A one-dimensional cluster ABCD with contact forces

The real line holds one particle A of mass 5, one particle B of mass 5, one particle C of mass 2 and one particle D of mass 2. H = Σpᵢ²/2mᵢ + Σgᵢⱼδ(xᵢ − xⱼ) over six pairs (ħ = 1), where g(AB) = −2, g(AC) = −4, g(AD) = 1, g(BC) = −2, g(BD) = 1 and g(CD) = −3. Is ABCD stable, and where is the bottom E of its spectrum?

Decimal bounds, including those on the margin of stability, are rounded outwards (lower ones down, upper ones up). Percentages come from the printed bounds.

A pair of reduced mass μ has the cusp exp(−κ|x|), with κ = −μg: κ(AB) = 2 × 5/2 = 5, κ(AC) = 4 × 10/7 = 40/7, κ(AD) = −1 × 10/7 = −10/7, κ(BC) = 2 × 10/7 = 20/7, κ(BD) = −1 × 10/7 = −10/7 and κ(CD) = 3 × 1 = 3. So AB is bound at −½ × 5 × 2 = −5, AC is bound at −½ × 40/7 × 4 = −80/7, BC is bound at −½ × 20/7 × 2 = −20/7 and CD is bound at −½ × 3 × 3 = −9/2.

Hall–Post: the internal kinetic energy is the sum of the pairs' relative ones with weights (mᵢ + mⱼ)/14, and each weight divides that pair's energy. Dropping the AD and BD repulsion leaves E ≥ −5/(5/7) − (80/7)/(1/2) − (20/7)/(1/2) − (9/2)/(2/7) = −1437/28 ≥ −51.3215.

Barta: E is at least the least Hψ/ψ of any positive ψ. The product ψ of the six cusps cancels every δ, and decays in each gap at the rate a = Σκ of the pairs spanning it. With vᵢ = −∂ᵢ ln ψ/mᵢ, the twelve orderings up to reflection have
ordering | a | v | Hψ/ψ = −Σ½mv² | probability, rounded to sum to 1
ABCD | 65/7, 40/7, 1/7 | −13/7, 5/7, 39/14, 1/14 | −1731/98 | 0.2150
ABDC | 65/7, 40/7, 81/7 | −13/7, 5/7, −41/14, 81/14 | −5091/98 | 0.0027
ACBD | 65/7, 66/7, 1/7 | −13/7, −1/14, 13/7, 1/14 | −1691/98 | 0.1303
ACDB | 65/7, 66/7, 45/7 | −13/7, −1/14, 3/2, 9/7 | −1471/98 | 0.0029
ADBC | 65/7, 86/7, 81/7 | −13/7, −3/2, 1/7, 81/14 | −4351/98 | 0.0012
ADCB | 65/7, 86/7, 45/7 | −13/7, −3/2, 41/14, 9/7 | −2311/98 | 0.0022
BACD | 45/7, 40/7, 1/7 | −9/7, 1/7, 39/14, 1/14 | −1171/98 | 0.3105
BADC | 45/7, 40/7, 81/7 | −9/7, 1/7, −41/14, 81/14 | −4531/98 | 0.0038
BCAD | 45/7, 86/7, 1/7 | −9/7, −41/14, 17/7, 1/14 | −2691/98 | 0.1444
BDAC | 45/7, 66/7, 81/7 | −9/7, −3/2, −3/7, 81/14 | −3951/98 | 0.0023
CABD | 81/7, 66/7, 1/7 | −81/14, 3/7, 13/7, 1/14 | −4171/98 | 0.1045
CBAD | 81/7, 86/7, 1/7 | −81/14, −1/7, 17/7, 1/14 | −4731/98 | 0.0802
The least value, in ABDC, proves E ≥ −5091/98 ≥ −51.9490. The probabilities go as 1/Πa, and averaging with their unrounded values gives E ≤ −22.6007.

The v need not be a gradient. Squaring ∂ᵢ + mᵢvᵢ proves E ≥ −max Σ½mv² whenever the separation speeds of two neighbours, before and after their exchange, add up to at least −2g: 4 for AB, 8 for AC, −2 for AD, 4 for BC, −2 for BD and 6 for CD. The optimum rounds to this, with v reversed and negated in mirror images.
ordering | v | Σ½mv²
ABCD | −2.3, 0.13, 2.96, 2.43 | 27.93375
ABDC | −1.28, 0.93, −2.83, 3.7 | 27.95715
ACBD | −2.58, 0.85, 2.02, 0.55 | 27.867
ACDB | −2.62, 0.5, 2.1, 1.57 | 27.98325
ADBC | −1.28, −1.65, 0.11, 4.59 | 27.91685
ADCB | −1.96, −2.07, 2.33, 1.85 | 27.87405
BACD | −1.97, −0.4, 3.36, 2.56 | 27.94545
BADC | −1.11, 0.68, −2.87, 3.93 | 27.91805
BCAD | −1.95, −1.8, 2.44, 0.55 | 27.93275
BDAC | −1.04, −1.72, −0.17, 4.71 | 27.91875
CABD | −4.56, 0.01, 1.67, 0.35 | 27.8886
CBAD | −4.24, −0.39, 1.95, 0.32 | 27.9665
In CABD, for instance, CA has 4.57 + 3.43 = 8 with ACBD, AB has 1.66 + 2.34 = 4 with CBAD and BD has −1.32 − 0.68 = −2 with CADB. Hence E ≥ −27.98325.

For an upper bound, let the rate in a gap depend freely on the two groups that it separates: a = 11 for A–BCD, 8.3 for B–ACD, 9.8 for C–ABD, 1.9 for D–ABC, 8.4 for AB–CD, 10.1 for AC–BD and 12.4 for AD–BC.
ordering | probability | v | Σ½mv² | contacts Σga
ABCD | 0.1451 | −2.2, 0.52, 3.25, 0.95 | 24.24 | −22 − 16.8 − 5.7 = −44.5
ABDC | 0.0281 | −2.2, 0.52, −0.7, 4.9 | 37.28 | −22 + 8.4 − 29.4 = −43
ACBD | 0.1207 | −2.2, 0.45, 1.64, 0.95 | 19.93 | −44 − 20.2 + 1.9 = −62.3
ACDB | 0.0276 | −2.2, 0.45, 0.9, 1.66 | 20.00 | −44 − 30.3 + 8.3 = −66
ADBC | 0.0191 | −2.2, −0.7, 0.52, 4.9 | 37.28 | 11 + 12.4 − 19.6 = 3.8
ADCB | 0.0225 | −2.2, −0.7, 2.05, 1.66 | 23.68 | 11 − 37.2 − 16.6 = −42.8
BACD | 0.1924 | −1.66, −0.02, 3.25, 0.95 | 18.36 | −16.6 − 33.6 − 5.7 = −55.9
BADC | 0.0373 | −1.66, −0.02, −0.7, 4.9 | 31.39 | −16.6 + 8.4 − 29.4 = −37.6
BCAD | 0.1303 | −1.66, −2.05, 2.1, 0.95 | 23.02 | −16.6 − 49.6 + 1.9 = −64.3
BDAC | 0.0310 | −1.66, −0.9, 0.06, 4.9 | 31.72 | 8.3 + 10.1 − 39.2 = −20.8
CABD | 0.1355 | −4.9, −0.06, 1.64, 0.95 | 31.65 | −39.2 − 20.2 + 1.9 = −57.5
CBAD | 0.1104 | −4.9, −0.52, 2.1, 0.95 | 36.61 | −19.6 − 24.8 + 1.9 = −42.5
The unrounded entries give E ≤ −25.7808, and sums of 3, 8 and 24 such functions give −25.9651, −26.2554 and −26.3400 (1.1 s).

Against E ≤ −26.3400, relative gaps are 95% for Hall–Post, 97% for Barta and 6.0% for the unrounded v, whose bound is −27.9250 (20 ms). Dropping the AD repulsion lowers that to −29.343. Dropping the BD repulsion lowers that to −29.208. Uncertified, the optimum's multipliers (and the trial state) give probability 0.134 (0.171) to BACD, 0.157 (0.147) to CABD and 0.115 (0.137) to ABCD, the trial state's three likeliest orderings, while ⟨δ⟩ is 6.45 (6.56) for AB, 6.44 (6.49) for AC, 0.81 (1.47) for AD, 5.05 (4.99) for BC, 0.73 (1.37) for BD and 2.87 (2.16) for CD.

The same bound on the fragments gives thresholds of at least −24.9246 for D + ABC, at least −15.6754 for B + ACD, −80/7 for AC + BD, −19/2 for AB + CD, at least −7.0849 for A + BCD, at least −5.0001 for C + ABD and −20/7 for AD + BC. So ABCD is stable, by at least 1.4154, or about 5.4% of |E|.